Frustration among twelve commuting Pauli strings on six qubits

Each site has a spin ½ with Pauli matrices X, Y, Z, and a string is a product of these. Using the relations among its commuting terms, find the lowest eigenvalue E₀ of
  (a) H = −5X₁X₂ + 2X₁X₃ − 4X₂X₃ − 4X₅Y₆ − 3X₁Y₄X₅ + 3X₁Y₄Y₆ − 2X₂Y₄X₅ − 3X₂Y₄Y₆ + 3X₃Y₄Y₆ + 3Y₁Y₂Z₃Z₄ + 2X₁X₄Y₅Z₆ − 3X₃X₄Y₅Z₆
  (b) H = 3Z₁X₂ − 2Z₁Z₃ − 3X₂Z₃ − 3Y₅X₆ − Z₁Y₄Y₅ − 2Z₁Y₄X₆ − 3X₂Y₄Y₅ − 3Z₃Y₄Y₅ − 3Z₃Y₄X₆ − 2Z₄Z₅Y₆ − 3Z₁X₄X₅Y₆ + 3X₂X₄X₅Y₆
  (c) H = −Z₁Z₂ − Z₁X₃ − 2Z₂X₃ + 2X₅Y₆ − 2Z₂X₄X₅ − Z₄Y₅X₆ − 2Z₄Z₅Z₆ + 2Z₁Z₂X₅Y₆ + Z₁Y₄Z₅X₆ + 2Z₂Y₄Y₅Z₆ − X₃Y₄Z₅X₆ − X₃Y₄Y₅Z₆
  (d) H = −Z₁Z₂ − 2Z₁Z₃ − Z₂Z₃ + X₅Y₆ − 2Z₁X₄X₅ − Z₂X₄X₅ − Z₂X₄Y₆ − 2Z₃X₄X₅ − Z₄Z₅X₆ + Z₁Y₄Z₅Z₆ − 2Z₂Z₃X₅Y₆ − Z₃Y₄Z₅Z₆

(a) Give each string the sign that H favours: g₁ = X₁X₂, g₂ = −X₁X₃, g₃ = X₂X₃, g₄ = X₅Y₆, g₅ = X₁Y₄X₅, g₆ = −X₁Y₄Y₆, g₇ = X₂Y₄X₅, g₈ = X₂Y₄Y₆, g₉ = −X₃Y₄Y₆, g₁₀ = −Y₁Y₂Z₃Z₄, g₁₁ = −X₁X₄Y₅Z₆, g₁₂ = X₃X₄Y₅Z₆. With the projectors uₖ = (1 − gₖ)/2,
  H = −37 + 10u₁ + 4u₂ + 8u₃ + 8u₄ + 6u₅ + 6u₆ + 4u₇ + 6u₈ + 6u₉ + 6u₁₀ + 4u₁₁ + 6u₁₂.

Where a product is −1, at least one factor is −1. Among the frustrated products are
  g₁g₂g₃ = (−X₂X₃)(X₂X₃) = −1, so u₁ + u₂ + u₃ ≥ 1
  g₃g₈g₉ = (X₃Y₄Y₆)(−X₃Y₄Y₆) = −1, so u₃ + u₈ + u₉ ≥ 1
  g₄g₅g₆ = (X₁Y₄Y₆)(−X₁Y₄Y₆) = −1, so u₄ + u₅ + u₆ ≥ 1
With weights 2, 6 and 6 they add up to 2u₁ + 2u₂ + 8u₃ + 6u₄ + 6u₅ + 6u₆ + 6u₈ + 6u₉ ≥ 14. No coefficient exceeds H's, so E₀ ≥ −37 + 14 = −23.

The strings g₁, g₂, g₄, g₅, g₁₀ and g₁₁ are independent, so some state has g₁ = g₂ = g₄ = g₅ = g₁₀ = g₁₁ = 1. In it
  g₃ = −g₁g₂ = −1
  g₆ = −g₄g₅ = −1
  g₇ = g₁g₅ = 1
  g₈ = g₁g₄g₅ = 1
  g₉ = g₂g₄g₅ = 1
  g₁₂ = g₂g₁₁ = 1
It pays for g₃ and g₆, and has energy −37 + 8 + 6 = −23. The bounds meet, so E₀ = −23.

(b) Let g₁ = −Z₁X₂, g₂ = Z₁Z₃, g₃ = X₂Z₃, g₄ = Y₅X₆, g₅ = Z₁Y₄Y₅, g₆ = Z₁Y₄X₆, g₇ = X₂Y₄Y₅, g₈ = Z₃Y₄Y₅, g₉ = Z₃Y₄X₆, g₁₀ = Z₄Z₅Y₆, g₁₁ = Z₁X₄X₅Y₆, g₁₂ = −X₂X₄X₅Y₆. Then
  H = −31 + 6u₁ + 4u₂ + 6u₃ + 6u₄ + 2u₅ + 4u₆ + 6u₇ + 6u₈ + 6u₉ + 4u₁₀ + 6u₁₁ + 6u₁₂.

Among the frustrated products are
  g₁g₂g₃ = (−X₂Z₃)(X₂Z₃) = −1, so u₁ + u₂ + u₃ ≥ 1
  g₁g₅g₇ = (−X₂Y₄Y₅)(X₂Y₄Y₅) = −1, so u₁ + u₅ + u₇ ≥ 1
  g₄g₆g₁₀g₁₁ = (Z₁Y₄Y₅)(Z₄Z₅Y₆)(Z₁X₄X₅Y₆) = (−Z₁X₄X₅Y₆)(Z₁X₄X₅Y₆) = −1, so u₄ + u₆ + u₁₀ + u₁₁ ≥ 1
With weights 4, 2 and 4 they add up to 6u₁ + 4u₂ + 4u₃ + 4u₄ + 2u₅ + 4u₆ + 2u₇ + 4u₁₀ + 4u₁₁ ≥ 10, so E₀ ≥ −31 + 10 = −21.

The strings g₁, g₂, g₄, g₅ and g₁₀ are independent, so some state has g₁ = g₄ = g₁₀ = 1, g₂ = g₅ = −1. In it
  g₃ = −g₁g₂ = 1
  g₆ = g₄g₅ = −1
  g₇ = −g₁g₅ = 1
  g₈ = g₂g₅ = 1
  g₉ = g₂g₄g₅ = 1
  g₁₁ = −g₅g₁₀ = 1
  g₁₂ = −g₁g₅g₁₀ = 1
It pays for g₂, g₅ and g₆, and has energy −31 + 4 + 2 + 4 = −21. The bounds meet, so E₀ = −21.

(c) Let g₁ = Z₁Z₂, g₂ = Z₁X₃, g₃ = Z₂X₃, g₄ = −X₅Y₆, g₅ = Z₂X₄X₅, g₆ = Z₄Y₅X₆, g₇ = Z₄Z₅Z₆, g₈ = −Z₁Z₂X₅Y₆, g₉ = −Z₁Y₄Z₅X₆, g₁₀ = −Z₂Y₄Y₅Z₆, g₁₁ = X₃Y₄Z₅X₆, g₁₂ = X₃Y₄Y₅Z₆. Then
  H = −18 + 2u₁ + 2u₂ + 4u₃ + 4u₄ + 4u₅ + 2u₆ + 4u₇ + 4u₈ + 2u₉ + 4u₁₀ + 2u₁₁ + 2u₁₂.

Among the frustrated products are
  g₂g₉g₁₁ = (−X₃Y₄Z₅X₆)(X₃Y₄Z₅X₆) = −1, so u₂ + u₉ + u₁₁ ≥ 1
  g₃g₁₀g₁₂ = (−X₃Y₄Y₅Z₆)(X₃Y₄Y₅Z₆) = −1, so u₃ + u₁₀ + u₁₂ ≥ 1
  g₄g₆g₇ = (−Z₄Z₅Z₆)(Z₄Z₅Z₆) = −1, so u₄ + u₆ + u₇ ≥ 1
With weights 2, 2 and 2 they add up to 2u₂ + 2u₃ + 2u₄ + 2u₆ + 2u₇ + 2u₉ + 2u₁₀ + 2u₁₁ + 2u₁₂ ≥ 6, so E₀ ≥ −18 + 6 = −12.

The strings g₁, g₂, g₄, g₅ and g₆ are independent, so some state has g₁ = g₂ = g₄ = g₅ = 1, g₆ = −1. In it
  g₃ = g₁g₂ = 1
  g₇ = −g₄g₆ = 1
  g₈ = g₁g₄ = 1
  g₉ = −g₁g₅g₆ = 1
  g₁₀ = −g₄g₅g₆ = 1
  g₁₁ = g₁g₂g₅g₆ = −1
  g₁₂ = g₁g₂g₄g₅g₆ = −1
It pays for g₆, g₁₁ and g₁₂, and has energy −18 + 2 + 2 + 2 = −12. The bounds meet, so E₀ = −12.

(d) Let g₁ = Z₁Z₂, g₂ = Z₁Z₃, g₃ = Z₂Z₃, g₄ = −X₅Y₆, g₅ = Z₁X₄X₅, g₆ = Z₂X₄X₅, g₇ = Z₂X₄Y₆, g₈ = Z₃X₄X₅, g₉ = Z₄Z₅X₆, g₁₀ = −Z₁Y₄Z₅Z₆, g₁₁ = Z₂Z₃X₅Y₆, g₁₂ = Z₃Y₄Z₅Z₆. Then
  H = −16 + 2u₁ + 4u₂ + 2u₃ + 2u₄ + 4u₅ + 2u₆ + 2u₇ + 4u₈ + 2u₉ + 2u₁₀ + 4u₁₁ + 2u₁₂.

Among the frustrated products are
  g₂g₁₀g₁₂ = (−Z₃Y₄Z₅Z₆)(Z₃Y₄Z₅Z₆) = −1, so u₂ + u₁₀ + u₁₂ ≥ 1
  g₃g₄g₁₁ = (−Z₂Z₃X₅Y₆)(Z₂Z₃X₅Y₆) = −1, so u₃ + u₄ + u₁₁ ≥ 1
With weights 2 and 2 they add up to 2u₂ + 2u₃ + 2u₄ + 2u₁₀ + 2u₁₁ + 2u₁₂ ≥ 4, so E₀ ≥ −16 + 4 = −12.

The strings g₁, g₂, g₄, g₅ and g₉ are independent, so some state has g₁ = g₂ = g₅ = g₉ = 1, g₄ = −1. In it
  g₃ = g₁g₂ = 1
  g₆ = g₁g₅ = 1
  g₇ = −g₁g₄g₅ = 1
  g₈ = g₂g₅ = 1
  g₁₀ = −g₄g₅g₉ = 1
  g₁₁ = −g₁g₂g₄ = 1
  g₁₂ = g₂g₄g₅g₉ = −1
It pays for g₄ and g₁₂, and has energy −16 + 2 + 2 = −12. The bounds meet, so E₀ = −12.